Where Temple's bound loses for ¹Σ⁺, ³Σ⁺ and ³Π in Li₃H⁸⁺ (line with spacings R, 2R/3 and R, R = 1 bohr)

Two electrons move in the continuum around fixed nuclei: Li(1), Li(2), H and Li(3) lie on a line in that order, with spacings R, 2R/3 and R, where R = 1. In atomic units Ĥ = h₁ + h₂ + 1/r₁₂, with h = −∇²/2 − 3/r_Li(1) − 3/r_Li(2) − 1/r_H − 3/r_Li(3). Energies omit the nuclear repulsion, 3/0.6667 + 3/1 + 9/1 + 3/1.6667 + 9/1.6667 + 9/2.6667 ≈ 27.075. The point group is C∞v, of whose rotations about the z axis only multiples of 45° are used to sort the states. In each of the sectors ¹Σ⁺ (totally symmetric), ³Σ⁺ and ³Π (transforming like x), the levels are E₀ ≤ E₁ ≤ …, with each multiplet counted once. How is a trial function's residual spread over kinetic energy, and what does weighting it gain?

Bounds are rounded outwards (lower ones and ρ down, upper ones up), and gaps and percentages come from the printed numbers. Gaps, w and w·m are rounded up, and shares of ‖r‖² down.

Certified lower bounds on the levels of h include −10.932 (1σ), −8.907 (2σ), −8.391 (3σ), −5.785 (1π) and −4.579 (2π). Their sums bound the levels of Ĥ, as the repulsion is positive. Bazley's projection, 1/r₁₂ ≥ (Q r₁₂ Q)⁻¹ with Q spanned by the pairs of 33 orbitals, restores part of it:

sector | some low configurations without repulsion | Bazley's E₀ ≥ | Bazley's E₁ ≥
¹Σ⁺ | (1σ)² −21.864, 1σ 2σ −19.839, 1σ 3σ −19.323 | −20.361 | −18.929
³Σ⁺ | 1σ 2σ −19.839, 1σ 3σ −19.323, 2σ 3σ −17.298 | −19.077 | −18.582
³Π | 1σ 1π −16.717, 1σ 2π −15.511, 2σ 1π −14.692 | −15.846 | −14.853

For a normalized ψ of K symmetrized correlated Gaussians, λ = ⟨Ĥ⟩ is an upper bound and r = (Ĥ − λ)ψ is the residual. If λ < ρ ≤ E₁, then (Ĥ − E₀)(Ĥ − ρ) ≥ 0, which gives Temple's E₀ ≥ λ − ‖r‖²/(ρ − λ). Even with half its kinetic energy, h is certified to stay above −17.4. So with T the electrons' kinetic energy and any s > 0, Ĥ + c ≥ (T + s)/2 for c = 34.8 + s/2. Dividing the product by Ĥ + c discounts the residual's short wavelengths, and gives the weighted bound E₀ ≥ λ − μ(ρ + c)/(ρ − λ) for a certified μ ≥ 2⟨r|(T + s)⁻¹|r⟩. Both norms are rounded up far enough to cover the rounding of λ.

Both norms come from m(t) = ⟨r|exp(−tT)|r⟩, in which kinetic energies above about 1/t are damped: ‖r‖² = m(0), and μ must be at least 2∫exp(−st)m(t)dt over t > 0. That integrand is convex, so trapezoids overestimate it, and any μ ≥ Σ w·m will do. The weight w is exp(−st) times the lengths of the intervals beside t, with 2/s for the unbounded one. Each sector's first table has m for several bases, and that sum for the largest, all rounded up. Its second compares some smaller bases' gaps with their error, estimated by the height δ of their λ above the best one.

¹Σ⁺ has ρ = −18.929, s = 5 and c = 37.3:

t | m, K = 16 | m, K = 64 | m, K = 256 | w | w·m
0 | 21.2 | 6.23 | 1.03 | 5.00×10⁻⁶ | 5.15×10⁻⁶
5×10⁻⁶ | not computed | not computed | 0.0834 | 2.00×10⁻⁵ | 1.67×10⁻⁶
2×10⁻⁵ | not computed | not computed | 0.0337 | 9.50×10⁻⁵ | 3.21×10⁻⁶
0.0001 | not computed | 0.887 | 0.0104 | 0.000480 | 5.00×10⁻⁶
0.0005 | 5.48 | 0.297 | 0.00291 | 0.00190 | 5.53×10⁻⁶
0.002 | 2.12 | 0.0994 | 0.000979 | 0.00941 | 9.22×10⁻⁶
0.01 | 0.657 | 0.0244 | 0.000237 | 0.0457 | 1.09×10⁻⁵
0.05 | 0.109 | 0.00356 | 2.84×10⁻⁵ | 0.148 | 4.21×10⁻⁶
0.2 | 0.0121 | 0.000364 | 2.89×10⁻⁶ | 0.203 | 5.87×10⁻⁷

The sum is at most 4.55×10⁻⁵. With μ = 4.55×10⁻⁵ and λ = −20.254485 the gap is 4.55×10⁻⁵·18.371/1.325485 ≤ 0.000631, against Temple's 1.03/1.325485 ≤ 0.778. So E₀ ∈ [−20.255116, −20.254485].

K | λ | δ | ‖r‖² | μ | Temple gap/δ | weighted gap/δ
4 | −19.899 | 0.355 | 35.6 | 0.525 | 103 | 28
8 | −20.128 | 0.126 | 30.2 | 0.220 | 200 | 27
16 | −20.211 | 0.0435 | 21.2 | 0.0898 | 380 | 30
32 | −20.243 | 0.0115 | 12.8 | 0.0251 | 847 | 31
64 | −20.2529 | 0.00159 | 6.23 | 0.00428 | 2960 | 37

³Σ⁺ has ρ = −18.582, s = 5 and c = 37.3:

t | m, K = 16 | m, K = 64 | m, K = 256 | w | w·m
0 | 30.7 | 8.50 | 1.28 | 5.00×10⁻⁶ | 6.40×10⁻⁶
5×10⁻⁶ | not computed | not computed | 0.130 | 2.00×10⁻⁵ | 2.60×10⁻⁶
2×10⁻⁵ | not computed | not computed | 0.0488 | 9.50×10⁻⁵ | 4.64×10⁻⁶
0.0001 | not computed | 1.58 | 0.0158 | 0.000480 | 7.59×10⁻⁶
0.0005 | 12.7 | 0.473 | 0.00490 | 0.00190 | 9.31×10⁻⁶
0.002 | 5.13 | 0.158 | 0.00164 | 0.00941 | 1.55×10⁻⁵
0.01 | 1.21 | 0.0374 | 0.000368 | 0.0457 | 1.69×10⁻⁵
0.05 | 0.237 | 0.00565 | 4.22×10⁻⁵ | 0.148 | 6.25×10⁻⁶
0.2 | 0.0259 | 0.000668 | 3.45×10⁻⁶ | 0.203 | 7.01×10⁻⁷

The sum is at most 6.99×10⁻⁵. With μ = 6.99×10⁻⁵ and λ = −19.05656 the gap is 6.99×10⁻⁵·18.718/0.47456 ≤ 0.00276, against Temple's 1.28/0.47456 ≤ 2.70. So E₀ ∈ [−19.05932, −19.05656].

K | λ | δ | ‖r‖² | μ | Temple gap/δ | weighted gap/δ
8 | −18.751 | 0.306 | 41.3 | 0.562 | 799 | 203
16 | −18.966 | 0.0906 | 30.7 | 0.185 | 882 | 100
32 | −19.038 | 0.0186 | 16.6 | 0.0418 | 1957 | 92

³Π has ρ = −14.853, s = 10 and c = 39.8 (its Gaussians also reach ³Φ, which Bazley's bound puts above −13.372):

t | m, K = 16 | m, K = 64 | m, K = 256 | w | w·m
0 | 10.4 | 3.34 | 0.617 | 2.00×10⁻⁵ | 1.24×10⁻⁵
2×10⁻⁵ | not computed | not computed | 0.0314 | 0.000100 | 3.14×10⁻⁶
0.0001 | not computed | 0.440 | 0.0121 | 0.000480 | 5.81×10⁻⁶
0.0005 | 2.36 | 0.170 | 0.00510 | 0.00190 | 9.69×10⁻⁶
0.002 | 1.02 | 0.0727 | 0.00241 | 0.00932 | 2.25×10⁻⁵
0.01 | 0.402 | 0.0223 | 0.000837 | 0.0435 | 3.65×10⁻⁵
0.05 | 0.0852 | 0.00373 | 0.000144 | 0.116 | 1.68×10⁻⁵
0.2 | 0.0116 | 0.000470 | 1.49×10⁻⁵ | 0.0474 | 7.07×10⁻⁷

The sum is at most 0.000108. With μ = 0.000108 and λ = −15.81883 the gap is 0.000108·24.947/0.96583 ≤ 0.00279, against Temple's 0.617/0.96583 ≤ 0.639. So E₀ ∈ [−15.82162, −15.81883].

K | λ | δ | ‖r‖² | μ | Temple gap/δ | weighted gap/δ
2 | −15.313 | 0.506 | 24.3 | 0.425 | 104 | 46
4 | −15.566 | 0.253 | 22.6 | 0.288 | 125 | 40
8 | −15.723 | 0.0958 | 16.8 | 0.134 | 202 | 40
16 | −15.790 | 0.0288 | 10.4 | 0.0471 | 385 | 44

At most 2.72 m(t) of ‖r‖² can lie at kinetic energies T < 1/t, so the rest lies higher. That share is shown for the largest basis, using a lower bound on its ‖r‖². The table also gives the factors by which the error and the two norms fall as K grows, and the enclosure's width relative to the ionization energy (the ion's ground energy, from a separate trial function, less this level's upper bound: −10.927 + 20.254 = 9.327 for ¹Σ⁺, −10.927 + 19.056 = 8.129 for ³Σ⁺, −10.927 + 15.818 = 4.891 for ³Π).

sector | share of ‖r‖² | K | δ falls by | μ by | ‖r‖² by | width | seconds for the largest basis
¹Σ⁺ | 1 − 2.72·0.0834/1.02 ≥ 77% at T > 200000 | 16 → 64 | 27 | 21 | 3.4 | 0.0068% | 42
³Σ⁺ | 1 − 2.72·0.130/1.26 ≥ 71% at T > 200000 | 8 → 32 | 16 | 13 | 2.5 | 0.034% | 39
³Π | 1 − 2.72·0.0314/0.615 ≥ 86% at T > 50000 | 4 → 16 | 8.8 | 6.1 | 2.2 | 0.057% | 74